Is there a gap in a qutrit chain with the moves 01 ↔ 10 and 02 ↔ 11?

Each site of an infinite chain has the states |0⟩, |1⟩, |2⟩, and H = Σhᵢ, where hᵢ acts on 2 consecutive sites as P₁ + P₂ + P₃, with orthogonal projectors on
P₁: 2|01⟩ − |10⟩
P₂: 2|02⟩ − 3|11⟩
P₃: the span of |12⟩, |20⟩, |22⟩
Bound Δ, the infimum of the positive spectrum over all finite defects and domain walls between zero-energy states.

All bounds are rounded outwards (lower ones down, upper ones up). The percentage width comes from the printed bounds, as does the percentage after “at least”, which is rounded down.

The moves conserve the count N(1) + 2N(2). Up to period 3, the repeating pattern on which no term acts is 0.

Upper bounds. H maps a finite defect in such patterns only to other shapes and positions of it, and any positive level among these is at least Δ (z is the Bloch phase per step, tried at ±1). A search of hundreds of defects for low levels gave this example:
- …000 1 000… only hops, in steps of 1. On it 5H = 5 − 2z − 2z⁻¹. At z = 1 this is 1/5.

On 3 sites, h₁+h₂ splits the strings on which it acts into connected classes:
001 010 100: [[4,−2,0], [−2,5,−2], [0,−2,1]]/5, eigenvalues 0, 3/5, 7/5
002 011 020 101 110: [[20,−30,0,0,0], [−30,97,0,−26,0], [0,0,85,0,−30], [0,−26,0,65,−26], [0,0,−30,−26,58]]/65, characteristic polynomial (x − 1)(4225x⁴ − 16900x³ + 20449x² − 7098x + 576), eigenvalues 0.117, 0.384, 1, 1.62, …
012 021 102 111: [[117,0,−26,0], [0,20,0,−30], [−26,0,33,−30], [0,−30,−30,90]]/65, characteristic polynomial 845x⁴ − 3380x³ + 3937x² − 1114x + 36, eigenvalues 0.0370, 0.357, 1.64, 1.96
022 112: [[17,−6], [−6,22]]/13, eigenvalues 1, 2
120 (and 3 more with this spectrum): 2
121 (and 3 more with this spectrum): 1
201 210: [[9,−2], [−2,1]]/5, characteristic polynomial 5x² − 10x + 1, eigenvalues (5 − 2√5)/5, (5 + 2√5)/5
202 211: [[17,−6], [−6,9]]/13, characteristic polynomial 13x² − 26x + 9, eigenvalues (13 − 2√13)/13, (13 + 2√13)/13

A short certificate, checked exactly, is M = 0.3{h₁,h₂} + 0.44{h₂,h₃} + 0.26{h₃,h₄} + 0.5{h₁,h₃} + 0.5{h₂,h₄} + {h₁,h₄} + ΣᵢΣ_P aᵢ(P) Pᵢ ≥ 0, where h = ΣP:
projector | a₁, a₂, a₃, a₄ | 1 − Σa
P₁ | 0.07, 0.37, 0.36, 0.08 | 0.12
P₂ | 0.16, 0.26, 0.3, 0.16 | 0.12
P₃ | 0.2, 0.4, 0.25, 0.03 | 0.12
The anticommutators have total weight 1 at each distance up to 3, as in H², and farther terms commute and have products ≥ 0. So the translates of M add up to at most H² − 0.12H, and Δ ≥ 0.12.

Lower bounds. Let εₘ be the least nonzero level of m consecutive terms with open ends. Terms more than 1 apart commute, so their products are ≥ 0, and ‖h‖ ≤ 1. Squaring the block and adding its translates, as Knabe did, then gives Δ ≥ (mεₘ − 1)/(m − 1), which no length below makes positive. Gosset and Mozgunov's weights j(m + 1 − j) on the terms give (28/27)(ε₆ − 3/28) at m = 6. More flexibly, a semidefinite program makes Σᵢⱼhᵢhⱼ/(m − |i − j|) − γΣhᵢ/m + Y⊗1 − 1⊗Y ≥ 0 on the block, where Y acts on the excited states of m − 1 terms, within each class of strings that they connect. Over all translates Y cancels and only distant products are missing, so H² ≥ γH and Δ ≥ γ.
m | largest matrix | εₘ ≥ | in the class of | Gosset–Mozgunov | unknowns in Y | γ | seconds
2 | 5 | 0.0370 | 012 | none | 5 | fails (≈ −0.74) | 0.02
3 | 12 | 0.1007 | 0012 | none | 45 | 0.129 | 0.08
4 | 30 | 0.1110 | 20001 | none | 253 | 0.199999 | 0.2
5 | 76 | 0.1111 | 200001 | none | – | not run | 0.06
6 | 196 | 0.1111 | 2000001 | 0.00410 | – | not run | 0.2

What mattered at m = 4. Each version of that inequality is limited by a worst block state (uncertified), whose products at distance 0, 1, … add up to about the best γ, in units of its energy. With Y = 0 it has 45, 53, 2, ≈0% of its energy on successive terms, whereas Y forces equal shares.
version | % of its energy in the leading parts of h | products by distance | γ
Y = 0 | P₁: 55, P₃: 45 | 1.000, −1.224, 0.068, 0.002 | none
no products beyond distance 1 | P₂: 42, P₁: 35, P₃: 23 | 1.000, −1.172 | none
full | P₁: 100 | 1.000, −0.800, ≈0, ≈0 | 0.199999

So 0.199999 ≤ Δ ≤ 1/5, a width of under 0.001% of the upper bound. The level ε₆ ≤ 0.1112, with 44, 53, 3, <1, ≈0, ≈0% of its energy on successive terms, lies at least 44% below Δ: the ends put it inside the bulk gap.